Do 6dπ and 6gγ cross in CH⁶⁺?

An electron in ℝ³ has H = −½Δ − 6/r_A − 1/r_B in atomic units, with A and B fixed R apart. In ξ = (r_A+r_B)/R and η = (r_B−r_A)/R, the level 6dπ has axial angular momentum m = 1, 3 nodes in ξ and one node in η, and 6gγ has m = 4, one node in ξ and no node in η (the names are those of the united atom). Are their energies E(R) ever equal?

Bounds are rounded outwards (lower ones down, upper ones up). The column "apart by at least" and the percentage come from the printed bounds.

6dπ starts from charge 7's 6d as −49/72 − 0.01296R². 5pπ and 6dπ never cross, so at large R they end at −18/25 (n = 5 on A) and −1/2 (n = 6 on A), 6dπ with parabolic numbers n₁ = 3, n₂ = 1. There it is about −1/2 − 1/R + 3/R².
6gγ starts from charge 7's 6g as −49/72 + 0.005499R². At large R, 6gγ becomes A's n = 6 parabolic state with n₁ = 1, n₂ = 0, at −1/2. There it is about −1/2 − 1/R + 3/(2R²).
These series put 6dπ lower at small R and 6gγ lower at large R.

With E = −2p²/R², 2r_Ar_B(H−E) is the sum of X = −∂(ξ²−1)∂ + m²/(ξ²−1) + p²(ξ²−1) − 7Rξ on ξ > 1 and Y = −∂(1−η²)∂ + m²/(1−η²) + p²(1−η²) − 5Rη on |η| < 1. 6dπ pairs X's fourth eigenvalue α with Y's second β, and 6gγ the second with the lowest. As α + β grows with p and vanishes at the level, a level is above a trial energy exactly when its α + β > 0 there. On Laguerre and Legendre series, X and Y are diagonal plus a sum of squares. Dropping the squares beyond a cut gives exact floors under α and β, and zeroing the coefficients beyond it gives ceilings.
At R = 1.3 and p = 0.755, 6dπ has α ≤ −6.558 and β ≤ 6.536, so α + β ≤ −0.022; 6gγ has α ≥ −20.03 and β ≥ 20.13, so α + β ≥ 0.1. So 6dπ < −2(0.755/1.3)² < 6gγ.
At R = 2 and p = 1.15, 6dπ has α ≥ −6.78 and β ≥ 6.82, so α + β ≥ 0.04; 6gγ has α ≤ −20.37 and β ≤ 20.29, so α + β ≤ −0.08. So 6gγ < −2(1.15/2)² < 6dπ.
Hence they cross between 1.3 and 2. At 2, cuts at N Laguerre and L Legendre terms give:
N | L | 6gγ | 6dπ | apart by at least | time
5 | 3 | [−0.667, −0.663] | [−0.890, −0.638] | overlap | 10 ms
6 | 5 | [−0.664, −0.663] | [−0.751, −0.659] | overlap | 10 ms
7 | 5 | [−0.664, −0.663] | [−0.683, −0.659] | overlap | 20 ms
8 | 5 | [−0.6632, −0.6631] | [−0.6616, −0.6598] | 0.0015 | 9 ms
8 | 7 | [−0.66313, −0.66312] | [−0.65999, −0.65998] | 0.00313 | 7 ms

Bisecting [1.3, 2], with cuts that enclose each level to 1/30 of their difference before rounding:
R | 6dπ | 6gγ | lower | N, L (each the larger of the two levels')
1.6 | [−0.66907, −0.66904] | [−0.66857, −0.66855] | 6dπ | 9, 6
1.8 | [−0.6646, −0.6645] | [−0.6660, −0.6659] | 6gγ | 8, 6
1.7 | [−0.66680, −0.66679] | [−0.66725, −0.66724] | 6gγ | 9, 7
1.65 | [−0.667927, −0.667925] | [−0.667910, −0.667908] | 6dπ | 9, 7
1.68 | [−0.66725, −0.66724] | [−0.66752, −0.66751] | 6gγ | 9, 7
1.66 | [−0.667701, −0.667700] | [−0.667778, −0.667777] | 6gγ | 9, 7
1.655 | [−0.667814, −0.667813] | [−0.667844, −0.667843] | 6gγ | 9, 7
A crossing lies in [1.65, 1.655], a range of 0.30%. The product RE falls as R grows, by the virial theorem, so the energy there is between 1.655×(−0.66782)/1.65 ≥ −0.6699 and 1.65×(−0.66792)/1.655 ≤ −0.6659, using long cuts for 6dπ's floor at 1.655 and its ceiling at 1.65.

There, uncertified, 6dπ has kinetic energy 0.631, ⟨ξ⟩ = 3.70 and ⟨η⟩ = 0.07 in its eigenfunctions of X and Y, and 6gγ has 0.646, 5.17 and 0.15, so the slopes differ by 0.015/1.65 ≈ 0.0091.

Since RE falls, on a stretch [x, y] the difference 6dπ − 6gγ is at least (y × 6dπ's floor at y − x × 6gγ's ceiling at x)/y:
on [3.939, 4], (3.939×0.635 − 4×0.624)/4 ≥ 0.00131;
on [3.88, 3.939], (3.88×0.635 − 3.939×0.625)/3.939 ≥ 0.000488;
on [3.822, 3.88], (3.822×0.636 − 3.88×0.625)/3.88 ≥ 0.00149;
on [3.765, 3.822], (3.765×0.637 − 3.822×0.626)/3.822 ≥ 0.00150;
on [3.71, 3.765], (3.71×0.638 − 3.765×0.627)/3.765 ≥ 0.00167;
on [3.656, 3.71], (3.656×0.639 − 3.71×0.628)/3.71 ≥ 0.00169;
on [3.603, 3.656], (3.603×0.639 − 3.656×0.629)/3.656 ≥ 0.000736;
on [2, 2.0055], (2×0.6631 − 2.0055×0.6599)/2.0055 ≥ 0.00138.
With 68 more such stretches, not shown, that excludes a crossing from 2 to 4.